Pair binding on a seven-site cluster with 12 bonds in the repulsive Hubbard model, over a range of U

The seven sites have one orbital each, and the 12 bonds are 1–2–3–4–5, 6–7, 1–3, 1–4, 1–5, 2–4, 2–5, 2–6 and 3–5. The Hamiltonian is H = −t Σ hᵢⱼ + U Σ nᵢ↑nᵢ↓, where hᵢⱼ = Σσ (c†ᵢσ cⱼσ + h.c.) hops along a bond. Here t = 1, so energies are in units of t.

E(N) is the lowest energy of this finite model with N electrons, and Δ = E(8) + E(6) − 2E(7) is negative when a pair binds. What is its sign throughout 0.5 ≤ U ≤ 1.5?

Lower bounds are rounded down, intervals where Δ's sign is proved are rounded inwards, and those that contain a change of sign outwards. Percentages come from the printed intervals.

The one-electron levels are −4.055, −1.161, 0.493, 1 (three times) and 1.723, so seven free electrons leave an open shell, with one in the three orbitals at 1. Values on a grid prove nothing in between, but each E is a minimum of functions linear in U, and so is concave. It therefore lies above the chord through any two lower bounds, between their points, and below the straight line ⟨H(U)⟩ of any one trial state, whose slope is that state's number of doubly occupied sites. The lower bounds below come from verified Cholesky factorizations (the numbers of multiplets are 1225 for N = 6, 1225 for N = 7 and 1225 for N = 8; 2.9 s in all), and the lines from the lowest state at each point, rounded upwards.

U | E(6) ≥ | line above E(6) | E(7) ≥ | line above E(7) | E(8) ≥ | line above E(8)
0.5 | −8.6109 | −9.423 + 1.6243U | −7.5050 | −8.4139 + 1.818U | −6.4052 | −7.4025 + 1.9948U
0.65 | −8.3692 | −9.4084 + 1.5989U | −7.2350 | −8.3933 + 1.7821U | −6.1094 | −7.3766 + 1.9497U
0.8 | −8.1312 | −9.3907 + 1.5745U | −6.9704 | −8.3681 + 1.7473U | −5.8202 | −7.346 + 1.9075U
1 | −7.8195 | −9.3627 + 1.5433U | −6.6254 | −8.3285 + 1.7033U | −5.4440 | −7.2991 + 1.8553U
1.02 | −7.7887 | −9.3596 + 1.5403U | −6.5970 | −7.8069 + 1.1863U | −5.4069 | −7.294 + 1.8503U
1.1 | −7.6999 | −8.8254 + 1.0233U | −6.5029 | −7.7862 + 1.1668U | −5.2597 | −7.2733 + 1.8307U
1.5 | −7.3105 | −8.6784 + 0.9121U | −6.0554 | −7.6617 + 1.071U | −4.6119 | −6.8068 + 1.4634U

The lines above E(7) from U = 1.1 and 1.5 meet at U ≈ 1.2996, at a height of −6.2698. The rival chord, under the mean of E(6) and E(8), is at −6.2210 there and clears both ends too, so Δ > 0 on that whole interval. Between U = 1.1 and 1.02, the chord under the mean of E(6) and E(8) minus the line −7.7862 + 1.1668U above E(7) goes from 0.02292 to −0.001736, which gives Δ > 0 from 1.1 down to 1.026. The points were chosen one at a time, each near the middle of a long stretch that was still open. Using every interval's chords and the lines from its two ends, they decide this much:

point added | proved | share of the range left open
0.5 and 1.5 | Δ < 0 on (0.5, 0.508); Δ > 0 on (1.303, 1.5) | 80%
1 | Δ < 0 on (0.5, 0.559) and (0.897, 1.011); Δ > 0 on (1.152, 1.5) | 48%
0.8 | Δ < 0 on (0.5, 0.607) and (0.675, 1.011); Δ > 0 on (1.152, 1.5) | 21%
1.1 | Δ < 0 on (0.5, 0.607) and (0.675, 1.013); Δ > 0 on (1.036, 1.5) | 9.1%
0.65 | Δ < 0 on (0.5, 1.013); Δ > 0 on (1.036, 1.5) | 2.3%
1.02 | Δ < 0 on (0.5, 1.0211); Δ > 0 on (1.0233, 1.5) | 0.22%

Δ changes sign somewhere in 1.0211 ≤ U ≤ 1.0233. Repulsion alone thus binds a pair here: at U = 1, two copies of the cluster gain at least 0.0124 (in units of t) by holding 6 and 8 electrons instead of 7 each.